The occupation of 19a′ in chloroform from density matrices under an energy cap

Chloroform, CHCl₃, has the SMILES ClC(Cl)Cl, whose order numbers its heavy atoms. The conformer taken has these (x, y, z) in Å and their images under x → −x: Cl1 (1.45, −0.44, −0.84), C2 (0, 0.11, 0), Cl4 (0, −0.44, 1.67), H on C2 (0, 1.20, 0). Ĥ is the Coulomb Hamiltonian of 8 electrons (50 more are frozen) in 8 orbitals: 17a′² 10a″² 18a′² 11a″² of Hartree–Fock (RHF) in cc-pVDZ, and the span of their 4 most occupied MP2 natural virtuals. Its rounded integrals define a finite-basis problem, not the continuum one. Energies are in mEh, with totals counted from E(RHF) = −1416.938 Eh. The Fock levels are 17a′ −467 (44% on Cl4), 10a″ −466, 18a′ −465 (30% on Cl4), 11a″ −449, 19a′ 405, 20a′ 722, 12a″ 723 and 13a″ 950. Percentages are uncertified weights of orbitals on atoms and, below, of vectors in excitations i → a of the RHF determinant (only the largest are listed).

ψ is the lowest of 900 ¹A′ states (in Cs), and A is the occupation of 19a′, the number of electrons in that orbital. Operators are projected on these states. Enclose ⟨A⟩ in ψ by semidefinite programs over the 580 elements of the one- and two-electron density matrices, given the electron number N, the spin S and an upper bound U on the energy. Bounds are rounded outwards. Widths are taken from the printed bounds; other table entries, intermediate steps and diagnostics use unrounded values.

The one-electron matrix of A has the rounded eigenvalues 0 (×7), 1. Filling the unrounded ones from either end with 4 pairs gives A₋ = 0 ≤ A ≤ A₊ = 2. Every state has ⟨O†O⟩ ≥ 0 for O ~ aa (D), a†a† (Q) and a†a (G), and ⟨O†O + OO†⟩ ≥ 0 for aaa (T1) and a†aa (T2). For O ~ a†a that keep its spin and spatial symmetry, the eigenstate ψ also obeys 12 Brillouin equations ⟨[Ĥ, O]⟩ = 0 (B) and, being the lowest, stability, ⟨[O†, [Ĥ, O]]⟩ ≥ 0 (St). So ⟨A⟩ lies between the extremes of A over all density matrices that pass these tests and have ⟨Ĥ⟩ ≤ U; no gap is needed. With U = −11.10, from full CI, verified dual solutions give these intervals, whose widths are in units of 0.00383, the distance from RHF's 0 to the uncertified true 0.00383:
conditions | largest block | seconds | energy ≥ | ⟨A⟩ | width
D and occupations ≤ 2 | 20 | 0.35 | −1736 | [A₋, A₊] | 520
DQ | 20 | 0.63 | −55 | [A₋, 0.12] | 31
DQG | 32 | 1.8 | −15.1 | [A₋, 0.020] | 5.2
DQG + B | 32 | 1.6 | −15.1 | [A₋, 0.020] | 5.2
DQG + T1 + T2 | 256 | 41 | −11.125 | [0.0031, 0.0046] | 0.39
DQG + T1 + T2 + B | 256 | 44 | −11.125 | [0.0032, 0.0046] | 0.37

B removes under 3% of the DQG width. It cannot raise the energy bound, since the relaxed set is closed under orbital rotations. T1 and T2 take the distance from that bound to U from 4 to 0.025, for which a square-root law predicts a width of 0.02×√(0.025/4) ≈ 0.0016; it is 0.0015. Keeping occupations between 0 and 2, DQG + B gives [A₋, 0.030] without D, [A₋, 0.023] without Q and [A₋, 0.12] without G.

On states of this N and S, with the squares O†O sorted by O's spin, the DQG certificates read, with rounded multipliers, A − 0.000 ⪰ 0.000214(U − Ĥ) + squares, whose mean in ψ includes 45% from singlet G, 37% from triplet G and 6.8% from singlet D; and 0.020 − A ⪰ 0.00268(U − Ĥ) + squares, whose mean in ψ includes 43% from singlet G, 20% from triplet G and 15% from singlet Q. DQG's extreme one-electron density matrices (uncertified) differ most in:
element | of A | at the minimum | in ψ | at the maximum
18a′–19a′ | 0 | 6×10⁻⁵ | 0.004 | 0.024
19a′ | 1 | 0.0002 | 0.004 | 0.020
10a″ | 0 | 1.997 | 1.996 | 1.988
17a′ | 0 | 1.998 | 1.996 | 1.989
The minimum has |⟨[Ĥ, O]⟩| = 0.59 for the rotation of 18a′ into 19a′, and a violated doublet T2 condition, led by a†(11a″) a(17a′) a(10a″). The maximum has |⟨[Ĥ, O]⟩| = 18 for the rotation of 18a′ into 19a′, and a violated doublet T2 condition, led by a†(11a″) a(10a″) a(19a′).

Looser caps give these intervals, beside the extremes over genuine states under the same cap:
cap U | all ¹A′ states (uncertified) | DQG | DQG + B | DQG + B + St
none | – | [A₋, A₊] | [A₋, A₊] | [A₋, A₊]
0 (RHF) | [0.000, 0.035] | [A₋, 0.046] | [A₋, 0.046] | [A₋, 0.046]
−11.0 (CISD) | [0.0025, 0.0054] | [A₋, 0.021] | [A₋, 0.021] | [A₋, 0.021]
−11.10 (full CI) | [0.00344, 0.00423] | [A₋, 0.020] | [A₋, 0.020] | [A₋, 0.020]